Zero-point energy of ¹²¹Sb¹²⁷I from local energies

The ³Σ⁻ state of ¹²¹Sb¹²⁷I, not rotating and with electron spin ignored, is modelled in cm⁻¹ on the whole line by

H = −0.4601 d²/dx² + V, V = 21910y² + 200y³ + 1100y⁴, y = 1 − e⁻ˣ < 1.

Here x = 1.3(r − 2.721) for a bond length r in Å, and the reduced mass 61.916 u gives the kinetic coefficient K = 0.4601. V was fitted to CCSD(T)/def2-TZVPP energies from 2.49 to 3.04 Å (rms error 0.7 cm⁻¹ about its unrounded minimum) and made to keep a single well outside that range; the rounded numbers define H.

Enclose the lowest eigenvalue E₀, and test the spectroscopic formulas for ¹²¹Sb¹²⁷I against it. All claims are about this model, not about experiment.

Bounds, including any figure marked "at least", are rounded outwards (lower ones down, upper ones up). Slacks and percentages come from the printed numbers.

Expanding, V = 21910(x² − 0.9909x³ + 0.6198x⁴ + …). Perturbation theory then gives levels Y₀₀ + ωₑ(v + ½) − ωₑxₑ(v + ½)², with ωₑ = 2√(0.4601·21910) = 200.8062848, ωₑxₑ = 0.4192228 and Dunham's constant Y₀₀ = 0.0081289.

A Morse curve D(y − η)² has levels (2v + 1)√(KD)(1 − η) − K(v + ½)². With D = 21906.4 and η = −1.2×10⁻⁵, V minus that curve is about −3.155×10⁻⁶ − 0.5258y + 3.6y² + 200y³ + 1100y⁴, which is at least −0.008 (lowest at y = 0.023). So

E₀ ≥ √(0.4601·21906.4)·1.000012 − 0.4601/4 − 0.008 ≥ 100.273.

For A = d/dx + W(y), H = K A†A + U with U = V − KW² + K(1 − y)dW/dy, so E₀ ≥ min U. A linear W repeats the Morse comparison. A term wy² in W would cancel the 200y³ at w ≈ 0.996, and keeps U bounded below for |w| < √(1100/0.4601) = 48.9. Take

W = −0.49544 + 218.24y + y²,
U ≈ 100.2993 + 0.004441y − 4.428y² − 0.8244y³ + 1100y⁴.

U has minima 100.2947 at y = −0.045 and 100.2950 at y = 0.045, so E₀ ≥ 100.294. That removes 63% of the Morse bound's slack. It is still 0.012 under the best upper bound below, 100.30643359. In an uncertified grid solution the discarded K⟨A†A⟩ accounts for under 10⁻⁵ cm⁻¹, and the rest is the mean of U above the bound.

From above, take φ = exp(−217.8x − 218.3e⁻ˣ). Integrating by parts, 436.6⟨yⁿ⁺¹⟩ = (1 − n)⟨yⁿ⟩ + n⟨yⁿ⁻¹⟩, so ⟨y⟩ = 0.002290, ⟨y²⟩ = 0.00229042602, ⟨y³⟩ = 5.2461×10⁻⁶ and ⟨y⁴⟩ = 1.57141×10⁻⁵. The kinetic energy is 0.4601·217.8/2, and

E₀ ≤ ⟨H⟩ ≈ 50.1048900 + 50.1832341 + 0.0010492 + 0.0172855, at most 100.306459.

The local energy Hφ/φ ≈ 100.3248 − 16.01y² + 200y³ + 1100y⁴ has variance σ² = 0.0072161. Also V ≥ 21900y², which puts E₁ above 300.1. Temple's inequality, E₀ ≥ ⟨H⟩ − σ²/(E₁ − ⟨H⟩), then lowers ⟨H⟩ by 0.0072161/(300.1 − 100.306459) ≈ 0.0000361, to E₀ ≥ 100.306422.

Now multiply φ by a polynomial F(y). Any positive ψ gives Barta's bound E₀ ≥ min Hψ/ψ, which is the factorization with W = −ψ′/ψ; a linear program chooses F for it. Temple's bound uses the F of lowest energy (Ritz's). Each slack is the distance below 100.30643359, relative to the anharmonic shift |E₀ − ωₑ/2| = 0.0967.

degree ≤ | Barta | slack | Temple | slack | Ritz (upper) | time
0 | 99.793 | 531% | 100.306422 | 0.012% | 100.306459 | 200 ms
2 | 100.277 | 30% | 100.306423 | 0.011% | 100.3064388 | 400 ms
4 | 100.292 | 15% | 100.30643353 | 6.2×10⁻⁵% | 100.30643360 | 500 ms
6 | 100.30616 | 0.28% | 100.30643358 | 1.0×10⁻⁵% | 100.30643359 | 700 ms
8 | 100.3064300 | 0.0037% | 100.30643358 | 1.0×10⁻⁵% | 100.30643359 | 2.5 s

Barta's certificate for degree ≤ 6 is F = 1 − 0.0044442y + 0.020253y² − 0.3106y³ − 1.609y⁴ − 1.155y⁵ + 2.06y⁶. Its local energy dips to 100.306167 at y = −0.092, 100.306163 at y = −0.005 and 100.306164 at y = 0.075, while φ has an rms width of 0.048 in y. Sturm's theorem shows that neither F nor (H − 100.30616)(Fφ)/φ has a root with y ≤ 1.

Barta's bound passes Temple's for φ alone at degree 8. For ¹²¹Sb¹²⁷I the best enclosure is 100.30643358 ≤ E₀ ≤ 100.30643359 cm⁻¹. Hence ωₑ/2 = 100.4031 is too high by at least 0.096, ωₑ/2 − ωₑxₑ/4 = 100.29834 is too low by at least 0.0080 and ωₑ/2 − ωₑxₑ/4 + Y₀₀ = 100.3064656 is too high by at least 3.2×10⁻⁵.

Gaps and ratios use the printed bounds unless stated. Intermediate decimals and uncertified values are each rounded from full precision. The final lower bound is the table's at degree 6, and the worked certificates are lower rungs.